Cutting a C₁₁H₁₁ cation with one hexagon into fragments: lower bounds in the Hubbard model

The neutral parent is C₁₁H₁₁, with the SMILES [CH2]C1=CC(=C)C(=CC=C)C=C1. Its 11 carbons, numbered in that order, have one π orbital each, and the 11 bonds are 1–2–3–4–5, 6–7–8–9, 10–11, 2–11, 4–6 and 6–10. The Hamiltonian is H = −t Σ hᵢⱼ + U Σ nᵢ↑nᵢ↓, where hᵢⱼ = Σσ (c†ᵢσ cⱼσ + h.c.) hops along a bond. Here t = 1 and U = 4, so energies are in units of t.

We bound E₀, the lowest energy of this finite lattice model with 10 π electrons, using interacting pieces of at most six atoms.

Bounds are rounded outwards (lower ones down, upper ones up), unless marked “about”. Gaps and percentages come from the printed numbers.

From above, the best determinant found, with Sᶻ = 1, gives −5.952 and a Lanczos vector of spin 1 over 213,444 determinants gives E₀ ≤ −7.300, with a hopping energy of −10.7. For a lower bound, put xᵢ = nᵢ − 1 and qᵢ = xᵢ²/2. Since Σxᵢ = −1, the on-site terms equal 4Σqᵢ − 2, and any multiple μ(Σxᵢ + 1) can be subtracted. If H is cut into pieces, E₀ is at least the sum of their lowest eigenvalues, each taken over all electron numbers N and spins S (Anderson's bound).

Start with the bonds. Each term is shared equally among those of the 11 pieces that contain it. Here μ = −1.8, which leaves a constant of −0.2. Like pieces share a row.

piece | how many | N, S | energy ≥
−h₁₂ + 4q₁ + (4/3)q₂ + 1.8x₁ + 0.6x₂ | 2 | 2, 0 | −1.160
−h₂₃ + (4/3)q₂ + 2q₃ + 0.6x₂ + 0.9x₃ | 5 | 2, 0 | −1.343
−h₄₆ + (4/3)(q₄ + q₆) + 0.6(x₄ + x₆) | 1 | 2, 0 | −1.442
−h₇₈ + 2(q₇ + q₈) + 0.9(x₇ + x₈) | 2 | 2, 0 | −1.237
−h₈₉ + 2q₈ + 4q₉ + 0.9x₈ + 1.8x₉ | 1 | 2, 0 | −1.042

So E₀ ≥ −0.2 − 2×1.160 − 5×1.343 − 1.442 − 2×1.237 − 1.042 = −14.193. The pieces' ground states disagree: ⟨q₄⟩ is 0.135 in {4, 5} but 0.171 in {4, 6} (the trial state has 0.147). Moving a little of a term to the piece where it contributes the higher energy raises the sum.

The next table tunes the shares, then adds a free-electron piece that spans the whole graph (its minimum is −Σ|one-electron levels|), and then lets overlapping pieces trade terms Sᵢ·Sⱼ, xᵢxⱼ and longer hops that cancel in the sum. Each entry has its own tuned μ. A piece that lies inside a larger one is dropped. A linking piece is a bond that those rings miss, with its neighbours if that makes at most six.

pieces | how many | atoms in each | equal | tuned | free piece | trades | gap/hopping energy | seconds
bonds | 11 | 2 | −14.01 | −13.84 | −11.04 | −11.04 | 35% | 2.1
stars (an atom and its neighbours) | 8 | 3–4 | −9.23 | −8.42 | −8.42 | −8.37 | 10% | 3.2
connected triples | 14 | 3 | −10.08 | −9.59 | −9.39 | −9.21 | 18% | 5.0
hexagons with linking pieces | 5 | 4–6 | −8.95 | −8.10 | −8.10 | −7.97 | 6.3% | 7.1
connected sets of four | 19 | 4 | −9.99 | −8.24 | −8.24 | −8.13 | 7.8% | 14
bonds with all their neighbours | 8 | 4–6 | −9.05 | −7.97 | −7.97 | −7.87 | 5.3% | 16

For the bonds with all their neighbours, the three steps remove 62%, 0% and 6% of the equal shares' gap. Without the free piece, the tuned bonds do worse than simply dropping U, which gives about −13.35.

Here is a whole certificate on the bonds with all their neighbours, with the shares from the column “tuned” rounded. Here μ = −1.1, which leaves a constant of −0.9. Three pieces are left with no terms. A piece's slack is its mean in the trial state less its bound.

piece | copies | N, S | energy ≥ | slack
−(h₁₂ + h₂,₁₁) − 0.85h₂₃ − 0.5h₁₀,₁₁ + 4q₁ + 3.85q₂ + 1.6q₃ + 0.8q₁₀ + 3.05q₁₁ + 1.1x₁ + x₂ + 0.45x₃ + 0.4x₁₀ + 0.8x₁₁ | 1 | 4, 0 | −2.098 | 0.166
−0.15h₂₃ − 0.5h₃₄ − 0.4h₄₅ − 0.2h₄₆ + 0.15(q₂ + q₆) + 1.4q₃ + 1.5q₄ + 1.6q₅ + 0.1x₂ + 0.35x₃ + 0.4x₄ + 0.45x₅ + 0.05x₆ | 1 | 4, 1 | −0.823 | 0.108
−0.5h₃₄ − 0.6h₄₅ − 0.55h₄₆ − 0.25(h₆₇ + h₆,₁₀) + q₃ + 2.3q₄ + 2.4q₅ + 1.35q₆ + 0.45q₇ + 0.35q₁₀ + 0.3x₃ + 0.65(x₄ + x₅) + 0.35x₆ + 0.1x₇ + 0.05x₁₀ | 1 | 6, 0 | −1.344 | 0.154
−0.25h₄₆ − 0.4h₆₇ − 0.75h₆,₁₀ − 0.5h₁₀,₁₁ + 0.2q₄ + 2q₆ + 0.7q₇ + 2.85q₁₀ + 0.95q₁₁ + 0.05x₄ + 0.45x₆ + 0.2x₇ + 0.65x₁₀ + 0.3x₁₁ | 1 | 4, 0 | −1.290 | 0.193
−0.35h₆₇ − (h₇₈ + h₈₉) + 0.5q₆ + 2.85q₇ + 4(q₈ + q₉) + 0.25x₆ + 0.8x₇ + 1.1(x₈ + x₉) | 1 | 3, 1/2 | −1.559 | 0.092

So E₀ ≥ −0.9 − 2.098 − 0.823 − 1.344 − 1.290 − 1.559 = −8.014. The slacks add up to 0.713, which is this certificate's gap up to rounding, and 27% of that lies in the piece on {4, 6, 7, 10, 11}. The best entry in the table of all the cuts gives −7.87 ≤ E₀ ≤ −7.300.